Bounds on the lowest ²A₁ and ⁴B₂ levels of BH₃⁵⁺ (centred triangle, R = 1.25 bohr)

Three electrons move in the continuum around fixed nuclei: B, H(2) and H(3) form an equilateral triangle, at a distance R from H(1) at its centre, where R = 1.25. In atomic units Ĥ = h₁ + h₂ + h₃ + 1/r₁₂ + 1/r₁₃ + 1/r₂₃, with h = −∇²/2 − 1/r_H(1) − 5/r_B − 1/r_H(2) − 1/r_H(3). Energies omit the nuclear repulsion, 2·1/1.25 + 5/1.25 + 1/2.165 + 2·5/2.165 ≈ 10.681. The point group is C2v, with H(1) at (0, 0, −0.63), B at (0, 0, 0.63), H(2) at (0, 1.08, −1.25) and H(3) at (0, −1.08, −1.25). In each of the sectors ²A₁ (totally symmetric) and ⁴B₂ (transforming like y), the levels are E₀ ≤ E₁ ≤ …, with each multiplet counted once. Enclose E₀.

Bounds are rounded outwards (lower ones and ρ down, upper ones up). Percentage gaps come from the printed numbers.

The simplest bound unites the centres. With the hydrogen-like g_A = −∇²/2 − 8/r_A, h = (1/8)g_H(1) + (5/8)g_B + (1/8)g_H(2) + (1/8)g_H(3), so dropping the repulsion and filling each g's shells gives at least −72 for doublets (1s² 2s) and −48 for quartets (1s 2s 2p). The states of h below −1.61 are counted by the eigenvalues above 1 of its Birman–Schwinger kernel. Expanding that in 2024 Sturmians, with a bound on the rest, shows that eigenvalue number 28 is at most 0.977, so there are only 27: 12×a₁ + 6×b₂ + 6×b₁ + 3×a₂. Gaussian orbitals |i⟩ approximate those, and 2×b₂ + 2×b₁ + 3×a₁ more allow for correlation. Bounds on their residuals prove h ≥ Σ eᵢ|i⟩⟨i| − 1.61(1 − P), where P projects on all 34. These are the main ones used below, with their radius about the centre of charge, their mean inverse distance from each kind of centre (which shows where they sit) and their e:

orbital | √⟨r²⟩ | ⟨1/r_H(1)⟩ | ⟨1/r_B⟩ | ⟨1/r_H(2)⟩ | e
1a₁ | 0.708 | 0.81 | 5.00 | 0.46 | −14.235
2a₁ | 0.921 | 1.56 | 1.13 | 0.69 | −5.721
1b₂ | 1.16 | 0.77 | 1.24 | 0.51 | −4.807
1b₁ | 1.15 | 0.76 | 1.28 | 0.47 | −4.749
3a₁ | 1.5 | 0.55 | 1.30 | 0.38 | −4.409
4a₁ | 1.5 | 0.97 | 0.85 | 0.84 | −3.799
2b₂ | 1.7 | 0.78 | 0.66 | 0.91 | −3.530
5a₁ | 1.9 | 0.87 | 0.63 | 0.59 | −2.998
1a₂ | 1.9 | 0.58 | 0.63 | 0.47 | −2.745

Without repulsion a configuration has its bare energy, the sum of its e. Bazley's projection restores part of the repulsion: by Cauchy–Schwarz, 1/r₁₂ is at least the operator that is (Q r₁₂ Q)⁻¹ on a set Q of orbital pairs and 0 elsewhere. One use of it is to split Ĥ into pairs, as half the sum of hᵢ + hⱼ + 2/rᵢⱼ. Each term is then above −18.237 (³A₁) as a triplet and −23.282 (¹A₁) as a singlet. That gives (3/4)(−18.237 − 23.282) ≥ −31.140 for doublets, which have on average 3/2 pairs of each kind, and (3/2)(−18.237) ≥ −27.356 for quartets, whose three pairs are all triplets. With the three projected repulsions kept together, a state with an electron outside P is only known to lie above the other two electrons' bound plus that electron's −1.61. That is a ceiling on the bounds, at −25.791 − 1.61 = −27.401 for doublets and −19.050 − 1.61 = −20.660 for quartets. With all pairs in Q, the sectors with the lowest bounds are:

sector | lowest configuration | bare | configurations | E₀ ≥
²A₁ | (1a₁)² 2a₁ | −14.235 − 14.235 − 5.721 = −34.191 | 3559 | −29.767
²B₂ | (1a₁)² 1b₂ | −14.235 − 14.235 − 4.807 = −33.277 | 3272 | −28.747
²B₁ | (1a₁)² 1b₁ | −14.235 − 14.235 − 4.749 = −33.219 | 3272 | −28.544
²A₂ | (1a₁)² 1a₂ | −14.235 − 14.235 − 2.745 = −31.215 | 2987 | −27.454
⁴B₂ | 1a₁ 2a₁ 1b₂ | −14.235 − 5.721 − 4.807 = −24.763 | 1504 | −22.203
⁴B₁ | 1a₁ 2a₁ 1b₁ | −14.235 − 5.721 − 4.749 = −24.705 | 1504 | −22.091
⁴A₁ | 1a₁ 2a₁ 3a₁ | −14.235 − 5.721 − 4.409 = −24.365 | 1532 | −21.941
⁴A₂ | 1a₁ 1b₂ 1b₁ | −14.235 − 4.807 − 4.749 = −23.791 | 1444 | −21.069

The next bare energies in ²A₁ are (1a₁)² 3a₁ at −32.879, (1a₁)² 4a₁ at −32.269 and (1a₁)² 5a₁ at −31.468. The next bare energies in ⁴B₂ are 1a₁ 2a₁ 2b₂ at −23.486, 1a₁ 1b₂ 3a₁ at −23.451 and 1a₁ 1b₂ 4a₁ at −22.841. With Q limited to pairs of the lowest orbitals (49 s in all), the ceiling and the first two levels' bounds are:

orbitals | ²A₁ ceiling | E₀ ≥ | E₁ ≥ | ⁴B₂ ceiling | E₀ ≥ | E₁ ≥
2 | −27.772 | −30.572 | −30.224 | −20.746 | −23.944 | −23.453
3 | −27.770 | −30.570 | −30.221 | −20.746 | −22.667 | −22.533
4 | −27.767 | −30.567 | −30.217 | −20.746 | −22.667 | −22.533
6 | −27.712 | −30.139 | −29.101 | −20.707 | −22.628 | −22.340
9 | −27.708 | −30.129 | −28.840 | −20.704 | −22.318 | −21.602
13 | −27.706 | −30.124 | −28.724 | −20.702 | −22.296 | −21.489
27 | −27.686 | −30.093 | −28.679 | −20.692 | −22.276 | −21.442
30 | −27.653 | −30.040 | −28.633 | −20.676 | −22.247 | −21.424
34 | −27.401 | −29.767 | −28.327 | −20.660 | −22.203 | −21.383

For a normalized ψ of K symmetrized correlated Gaussians, λ = ⟨Ĥ⟩ is an upper bound and r = (Ĥ − λ)ψ is the residual. If λ < ρ ≤ E₁, then (Ĥ − E₀)(Ĥ − ρ) ≥ 0, which gives Temple's E₀ ≥ λ − ‖r‖²/(ρ − λ). Even with half its kinetic energy, h is certified to stay above −30. So with T the electrons' kinetic energy and any s > 0, Ĥ + c ≥ (T + s)/2 for c = 90 + s/2. Dividing the product by Ĥ + c discounts the residual's short wavelengths, and gives the weighted bound E₀ ≥ λ − μ(ρ + c)/(ρ − λ) for a certified μ ≥ 2⟨r|(T + s)⁻¹|r⟩. Both norms are rounded up far enough to cover the rounding of λ.

²A₁ has ρ = −28.327, s = 20 and c = 100:

K | λ | ‖r‖² | μ | Temple's bound | weighted bound | seconds
2 | −28.799 | 303 | 1.14 | −670.8 | −201.908 | 0.2
4 | −29.189 | 210 | 0.342 | −272.9 | −57.626 | 0.5
8 | −29.343 | 107 | 0.125 | −134.7 | −38.162 | 1.0
16 | −29.405 | 69.1 | 0.0606 | −93.6 | −33.435 | 2.6
32 | −29.432 | 60.9 | 0.0204 | −84.6 | −30.756 | 7.7
64 | −29.441 | 26.9 | 0.00507 | −53.6 | −29.768 | 27
128 | −29.4437 | 13.7 | 0.000947 | −41.8 | −29.5045 | 110

In the last row ρ − λ = 1.1167, so the weighted bound subtracts 0.000947·71.673/1.1167 ≤ 0.0608.

⁴B₂ has ρ = −21.383, s = 20 and c = 100:

K | λ | ‖r‖² | μ | Temple's bound | weighted bound | seconds
2 | −21.451 | 185 | 0.852 | −2742.1 | −1006.476 | 0.2
4 | −21.841 | 135 | 0.309 | −316.7 | −74.882 | 0.6
8 | −22.004 | 93.0 | 0.143 | −171.8 | −40.108 | 1.4
16 | −22.094 | 61.9 | 0.0728 | −109.2 | −30.144 | 3.3
32 | −22.136 | 40.0 | 0.0314 | −75.3 | −25.415 | 9.8
64 | −22.151 | 21.7 | 0.0102 | −50.5 | −23.196 | 33
128 | −22.156 | 13.7 | 0.00273 | −39.9 | −22.434 | 120

In the last row ρ − λ = 0.773, so the weighted bound subtracts 0.00273·78.617/0.773 ≤ 0.278.

Here are the lower bounds together. In brackets is each one's gap to the best upper bound, relative to the ionization energy (the ion's ground energy, from a separate trial function, less this level's upper bound: −25.490 + 29.443 = 3.953 for ²A₁) and the mean electron repulsion (2.344 for ⁴B₂).

method | ²A₁ | ⁴B₂
united centres | −72 (1077%) | −48 (1103%)
bare | −34.191 (120%) | −24.763 (111%)
pairs | −31.140 (43%) | −27.356 (222%)
Bazley, 34 orbitals | −29.767 (8.2%) | −22.203 (2.0%)
Temple | −41.8 (313%) | −39.9 (757%)
weighted | −29.5045 (1.5%) | −22.434 (12%)
E₀ ∈ | [−29.5045, −29.4437] | [−22.203, −22.156]

⁴B₂ − ²A₁ is in [7.2407, 7.3485], and the first row whose bound on ⁴B₂ proves that order is "bare". Adding at least 10.680 for the centres puts ²A₁ above −18.825, at least 3.647 above separated ground-state B³⁺ + H + H⁺ + H⁺ (at most −(5 − 5/16)² − 1/2 ≤ −22.472, by a screened 1s² trial function). Adding at least 10.680 for the centres puts ⁴B₂ above −11.523, at least 1.977 above separated ground-state B⁴⁺ + H + H + H⁺ (−25/2 − 1/2 − 1/2 = −13.5). The lowest doublet is ²A₁, as the same methods give ²B₂ ≥ −28.747, ²B₁ ≥ −28.544 and ²A₂ ≥ −27.454. The lowest quartet is ⁴B₂, as the same methods give ⁴B₁ ≥ −22.091, ⁴A₁ ≥ −21.941 and ⁴A₂ ≥ −21.069. The last trial functions have these means, which are not bounds (Σ runs over the electrons or their pairs, and equivalent centres are averaged):

state | kinetic energy | r₁₂ | Σ1/rᵢⱼ | Σ1/r_H(1) | Σ1/r_B | Σ1/r_H(2)
²A₁ | 23.761 | 1.18 | 4.355 | 3.138 | 10.195 | 1.724
⁴B₂ | 16.450 | 1.55 | 2.344 | 3.069 | 6.854 | 1.805